Magnetization steps of spins 3/2 on an 11-site fragment of the face-centred cubic lattice

All 11 sites have spin s = 3/2. H = Σ J Sᵢ·Sⱼ over 24 bonds:
J = 1 on 1–3, 1–4, 2–3, 2–6, 3–4, 3–5, 3–6, 3–7, 4–6, 4–7, 4–8, 4–9, 5–7, 6–7, 6–8, 6–10, 7–9, 7–10, 8–9, 8–10, 8–11, 9–10, 9–11, 10–11
Bound the lowest energy E(S) of each total spin. With M the total Sᶻ, which M are provably the ground state's in H − hM?

Bounds on E(S) are rounded outwards (lower ones down, upper ones up), and the largest ε is rounded up. Gaps, steps and percentages come from the printed numbers.

The polarized state has E(33/2) = 24×2.25 = 54. A magnon Σ uᵢS⁻ᵢ lowers this by ε if εuᵢ = Σⱼ J sⱼ(uᵢ − uⱼ). Here Σⱼ J sⱼ is 3 on {1,2,5}, 9 on {3,4,6,7}, 7.5 on {8,9,10} and 4.5 on {11}, which leads to ε(ε³ − (45/2)ε² + (297/2)ε − 513/2)²(ε⁴ − 27ε³ + (999/4)ε² − (1809/2)ε + 8019/8) = 0. The largest ε is the top root of ε³ − (45/2)ε² + (297/2)ε − 513/2, just under 11.6199 (2-fold). With each spin split into 2s spins 1/2, magnons are bosons whose hard cores and SᶻSᶻ repulsion (J > 0) only raise the energy, so E(33/2 − k) ≥ 54 − 11.6199k, and ε is the saturation field.

For S = 11/2, split H − 3M into solvable pieces, whose minima add up to a lower bound. S(A) sums the spins on the sites A. M′ is a piece's own M:
  0.5 S(1,3,4)² − M′ is least at spin 1/2: 0.5×0.75 − 1×(1/2) = −0.125; likewise S(2,3,6)² and S(3,5,7)²
  0.5 S(4,6,8)² − M′ is least at spin 1/2: 0.5×0.75 − 1×(1/2) = −0.125; likewise S(4,7,9)² and S(6,7,10)²
  0.5 S(8,9,10,11)² − 2M′ is least at spin 1: 0.5×2 − 2×1 = −1
The pieces' fields total 1 on 1, 2, 5; 3×1 = 3 on 3, 4, 6, 7; 2 + 1 = 3 on 8, 9, 10; 2 on 11. The field missing on single spins costs at most 3×2×(3/2) + 1×(3/2) = 10.5. Subtract the squares' s(s+1) terms, 41.25. The sum is −3×0.125 − 3×0.125 − 1 − 10.5 − 41.25 = −53.5, so at M = S, E(S) ≥ −53.5 + 3S.

A moment bound minimizes ⟨H⟩ requiring only ⟨O†O⟩ ≥ 0 for spin polynomials O of a given degree, and that S² acts as S(S+1) in the moments used. From degree 2 it also uses two facts about a sector's lowest state: ⟨[H, Sᵢ·Sⱼ×Sₖ]⟩ = 0, and ⟨[O, [H, O]]⟩ ≥ 0 for O = Σ c Sᵢ·Sⱼ. At S = 11/2 the sizes are 16 (<0.1 s) and 329 (0.3 s) moments. Certified bounds on E(S), with the pieces retuned for each S:
S | multiplets | magnons ≥ | pieces ≥ | degree 1 ≥ | degree 2 ≥ | trial ≤
31/2 | 10 | 42.380 | 41.100 | 24.086 | 42.289 | 42.381
29/2 | 55 | 30.760 | 28.682 | 14.363 | 31.565 | 31.762
27/2 | 220 | 19.140 | 17.220 | 5.385 | 21.763 | 22.081
25/2 | 704 | 7.520 | 6.923 | −2.878 | 12.819 | 13.349
23/2 | 1892 | −4.100 | −2.462 | −10.452 | 4.688 | 5.384
21/2 | 4400 | −15.720 | −10.000 | −17.350 | −2.664 | −1.921
19/2 | 9020 | −27.340 | −17.500 | −23.363 | −9.263 | −8.604
17/2 | 16,500 | −38.960 | −24.000 | −28.414 | −15.100 | −14.524
15/2 | 27,148 | −50.580 | −28.500 | −32.526 | −20.079 | −19.507
13/2 | 40,348 | −62.199 | −33.000 | −35.732 | −24.150 | −23.513
11/2 | 54,220 | −73.819 | −37.000 | −38.083 | −27.316 | −26.565
9/2 | 65,680 | −85.439 | −39.000 | −39.653 | −29.604 | −28.734
7/2 | 71,060 | −97.059 | −39.000 | −40.537 | −31.027 | −29.924
5/2 | 67,232 | −108.679 | −39.000 | −40.844 | −31.707 | −30.539
3/2 | 52,844 | −120.299 | −39.000 | −40.672 | −31.861 | −30.738
1/2 | 29,150 | −131.919 | −39.000 | −40.070 | −31.600 | −30.469

Relative to the spectrum's width, about 54 + 30.738 = 84.738, the worst gaps to the trial energies are 120% for magnons (at S = 1/2), 12% for pieces (at S = 11/2), 22% for degree 1 (at S = 31/2) and 1.4% for degree 2 (at S = 5/2).

M = S is lowest wherever its trial energy − hS is below the lower bound − hS′ of every other spin S′. That proves these steps below saturation:
  M = 27/2 between h = 22.081 − 12.819 = 9.262 and 31.565 − 22.081 = 9.484
  M = 29/2 between h = 31.762 − 21.763 = 9.999 and 42.38 − 31.762 = 10.618
  M = 31/2 between h = 42.381 − 31.565 = 10.816 and 54 − 42.381 = 11.619
The widest of these, at 31/33 of the full M, spans 6.9% of the saturation field. The table leaves M = 1/2, 3/2, 5/2, 7/2, 9/2, 11/2, 13/2, 15/2, 17/2, 19/2, 21/2, 23/2 and 25/2 undecided.